Handy–Bessis bounds for the potential −2r + 0.1r⁴ (five dimensions, ℓ = 0)

A particle in five dimensions has H = ½p² + V(r), with V = −2r + 0.1r⁴ and ħ = m = 1. Its angular momentum is ℓ = 0. Bound the lowest level of this sector, E₀.

Bounds, including derived ones, are rounded outwards (lower ones down, upper ones up). Widths and widening factors come from the printed numbers, and keep two significant digits.

The reduced radial function u obeys −0.5u″ + Uu = Eu, with U = r⁻² − 2r + 0.1r⁴, and vanishes at the origin like r². The lowest state has no node, so μₜ = ∫rᵗ Gu dr, with G = r², are the moments of a positive measure. For a test function Gh, (H − E)Gh = GR with
  R = −0.5h″ − 2r⁻¹h′ + (0.1r⁴ − 2r − E)h.
At E = E₀, ∫GRu dr = 0. Taking h = rᵗ gives
  0.1μₜ₊₄ − 2μₜ₊₁ − Eμₜ − 0.5t(t + 3)μₜ₋₂ = 0
With μ₀ = 1, in terms of E, μ₁, μ₋₁, μ₂ and μ₃,
  μ₄ = 10E + 20μ₁
  μ₅ = 10Eμ₁ + 20μ₋₁ + 20μ₂
  μ₆ = 50 + 10Eμ₂ + 20μ₃
  μ₇ = 200E + 490μ₁ + 10Eμ₃

Their Hankel matrix must be positive, also when weighted by r⁻¹. For instance,
  μ₂μ₄ − μ₃² = 10Eμ₂ + 20μ₁μ₂ − μ₃² ≥ 0
  μ₃μ₅ − μ₄² = −100E² − 400Eμ₁ − 400μ₁² + 10Eμ₁μ₃ + 20μ₂μ₃ + 20μ₃μ₋₁ ≥ 0
Where that fails, some h has R > 0, which the integral above forbids at E₀. At E = −1.8,
  h = r² − 7r + 12.7
  h′ = 2r − 7
  h″ = 2
  R = 0.1r⁶ − 0.7r⁵ + 1.27r⁴ − 2r³ + 15.8r² − 38r + 17.86 + 14r⁻¹
R is positive for r > 0, with minimum 0.26 at r ≈ 1.85. As h > 0 too, the local energy E + R/h exceeds E, and E₀ > −1.8 (Barta).
At E = −0.8,
  h = r⁴ − 10.3r³ + 37r² − 50.7r + 16.3
  h′ = 4r³ − 30.9r² + 74r − 50.7
  h″ = 12r² − 61.8r + 74
  R = 0.1r⁸ − 1.03r⁷ + 3.7r⁶ − 7.07r⁵ + 23.03r⁴ − 82.24r³ + 117r² + 19.54r − 171.96 + 101.4r⁻¹
R is positive for r > 0, with minimum 0.091 at r ≈ 2.42. Here h changes sign at r ≈ 0.453 and 2.93. Kept only where h < 0, so that hR < 0, the test function is a trial state of energy below E, so E₀ < −0.8.
The table has the best bounds found as more moments are used, each with an exactly checked h. Diagonalization guides the search for E. The interval's width is relative to the first excitation energy in this sector, E₁ − E₀ ≈ 2.38.

moments up to | matrix size | E₀ | width | seconds
r⁴ | 3 | ≥ −2.6 | — | 0.06
r⁶ | 4 | ≥ −1.58 | — | 0.06
r⁸ | 5 | [−1.50, −0.89] | 0.26 | 0.08
r¹⁰ | 6 | [−1.179, −0.91] | 0.11 | 0.1
r¹² | 7 | [−1.177, −1.115] | 0.026 | 0.1
r¹⁴ | 8 | [−1.1322, −1.115] | 0.0072 | 0.1
r¹⁶ | 9 | [−1.1322, −1.1283] | 0.0016 | 0.2
r²⁰ | 11 | [−1.12921, −1.129008] | 8.5×10⁻⁵ | 0.3
r²⁴ | 13 | [−1.129057, −1.1290473] | 4.1×10⁻⁶ | 0.4
r²⁸ | 15 | [−1.12904986, −1.12904947] | 1.6×10⁻⁷ | 0.5

With moments up to r¹²: leaving out the matrix weighted by r⁻¹ widens the interval to [−1.21, 7.0], by a factor of 130, partly because the search misses an excluded range of E nearer E₀. Any positive factor may multiply both the measure and the test function, which changes the recursion. With moments up to r¹², and factors scaled to the diagonalized state's size:

factor | E₀ | width
exp(−0.6r) | [−1.153, −1.091] | 0.026
exp(−1.4r) | [−1.153, −1.096] | 0.024
exp(−4r) | [−1.21, −1.06] | 0.063
exp(−0.15r²) | [−1.138, −1.110] | 0.012
exp(−0.4r²) | [−1.137, −1.1273] | 0.0041
exp(−r²) | [−1.1329, −1.113] | 0.0084

With the factor exp(−0.4r²),
  R = −0.5h″ + (0.8r − 2r⁻¹)h′ + (0.1r⁴ − 0.32r² − 2r + 2 − E)h
  0.1μₜ₊₄ − 0.32μₜ₊₂ − 2μₜ₊₁ + [0.4(2t + 5) − E]μₜ − 0.5t(t + 3)μₜ₋₂ = 0
At E = −1.15,
  h = r⁶ − 6r⁵ + 8.3r⁴ − 3r³ + 18r² − 4.5r + 43.3
  h′ = 6r⁵ − 30r⁴ + 33.2r³ − 9r² + 36r − 4.5
  h″ = 30r⁴ − 120r³ + 99.6r² − 18r + 36
  R = 0.1r¹⁰ − 0.6r⁹ + 0.51r⁸ − 0.38r⁷ + 19.094r⁶ − 58.99r⁵ + 30.275r⁴ + 68.79r³ − 35.556r² − 77.375r + 46.395 + 9r⁻¹
R is positive for r > 0, with minimum 0.072 at r ≈ 1.21. Also h > 0, so E₀ > −1.15.
At E = −1.08,
  h = r⁶ − 15r⁵ + 80r⁴ − 180r³ + 180r² − 120r − 22
  h′ = 6r⁵ − 75r⁴ + 320r³ − 540r² + 360r − 120
  h″ = 30r⁴ − 300r³ + 960r² − 1080r + 360
  R = 0.1r¹⁰ − 1.5r⁹ + 7.68r⁸ − 15.2r⁷ + 30.28r⁶ − 220.6r⁵ + 775.6r⁴ − 1008r³ − 30.56r² + 1198.4r − 967.76 + 240r⁻¹
R is positive for r > 0, with minimum 0.23 at r ≈ 1.58. Here h changes sign at r ≈ 3.43, so E₀ < −1.08.

moments up to | E₀ with this factor | width | seconds
r⁴ | ≥ −1.7 | — | 0.05
r⁶ | [−1.56, −0.68] | 0.37 | 0.07
r⁸ | [−1.24, −1.01] | 0.097 | 0.07
r¹⁰ | [−1.144, −1.095] | 0.021 | 0.1
r¹² | [−1.137, −1.1273] | 0.0041 | 0.1
r¹⁴ | [−1.12929, −1.1276] | 7.1×10⁻⁴ | 0.1
r¹⁶ | [−1.12929, −1.129001] | 1.2×10⁻⁴ | 0.2
r²⁰ | [−1.1290535, −1.1290466] | 2.9×10⁻⁶ | 0.3
r²⁴ | [−1.12904966, −1.12904945] | 8.8×10⁻⁸ | 0.4

Together, these bounds put E₀ in [−1.12904966, −1.12904947]. E₀ is concave in the coefficient of r⁴ in V, with slope ⟨r⁴⟩. The same method gives E₀ ≥ −1.200669 at 0.095 and E₀ ≥ −1.0609406 at 0.105. The chords to E₀ ≤ −1.12904947 at 0.1 put ⟨r⁴⟩ in [13.62, 14.33], and diagonalization gives 13.96.

Let E* be the lowest level for ℓ = 1. With test functions r³ exp(−0.4r²) h,
  R = −0.5h″ + (0.8r − 3r⁻¹)h′ + (0.1r⁴ − 0.32r² − 2r + 2.8 − E)h
  0.1μₜ₊₄ − 0.32μₜ₊₂ − 2μₜ₊₁ + [0.4(2t + 7) − E]μₜ − 0.5t(t + 5)μₜ₋₂ = 0
  μ₄ = −28 + 10E + 20μ₁ + 3.2μ₂
  μ₅ = −36μ₁ + 10Eμ₁ + 30μ₋₁ + 20μ₂ + 3.2μ₃
  μ₆ = −19.6 + 32E + 64μ₁ − 33.76μ₂ + 10Eμ₂ + 20μ₃
At E = −0.47,
  h = r⁴ − 8.5r³ + 23r² − 23r + 15
  h′ = 4r³ − 25.5r² + 46r − 23
  h″ = 12r² − 51r + 46
  R = 0.1r⁸ − 0.85r⁷ + 1.98r⁶ − 1.58r⁵ + 17.61r⁴ − 86.835r³ + 135.21r² − 21.61r − 111.95 + 69r⁻¹
R is positive for r > 0, with minimum 0.11 at r ≈ 2.16. Also h > 0, so E* > −0.47.
At E = −0.38,
  h = r⁶ − 13.5r⁵ + 70r⁴ − 177r³ + 240r² − 184.2r + 36.6
  h′ = 6r⁵ − 67.5r⁴ + 280r³ − 531r² + 480r − 184.2
  h″ = 30r⁴ − 270r³ + 840r² − 1062r + 480
  R = 0.1r¹⁰ − 1.35r⁹ + 6.68r⁸ − 15.38r⁷ + 36.58r⁶ − 198.71r⁵ + 694.46r⁴ − 1071.216r³ + 243.888r² + 1317.684r − 1563.612 + 552.6r⁻¹
R is positive for r > 0, with minimum 0.11 at r ≈ 1.80. Here h changes sign at r ≈ 0.284 and 3.80, so E* < −0.38.
Moments up to r²⁴ put E* in [−0.40249045, −0.40249030], and E* − E₀ in [0.72655902, 0.72655936].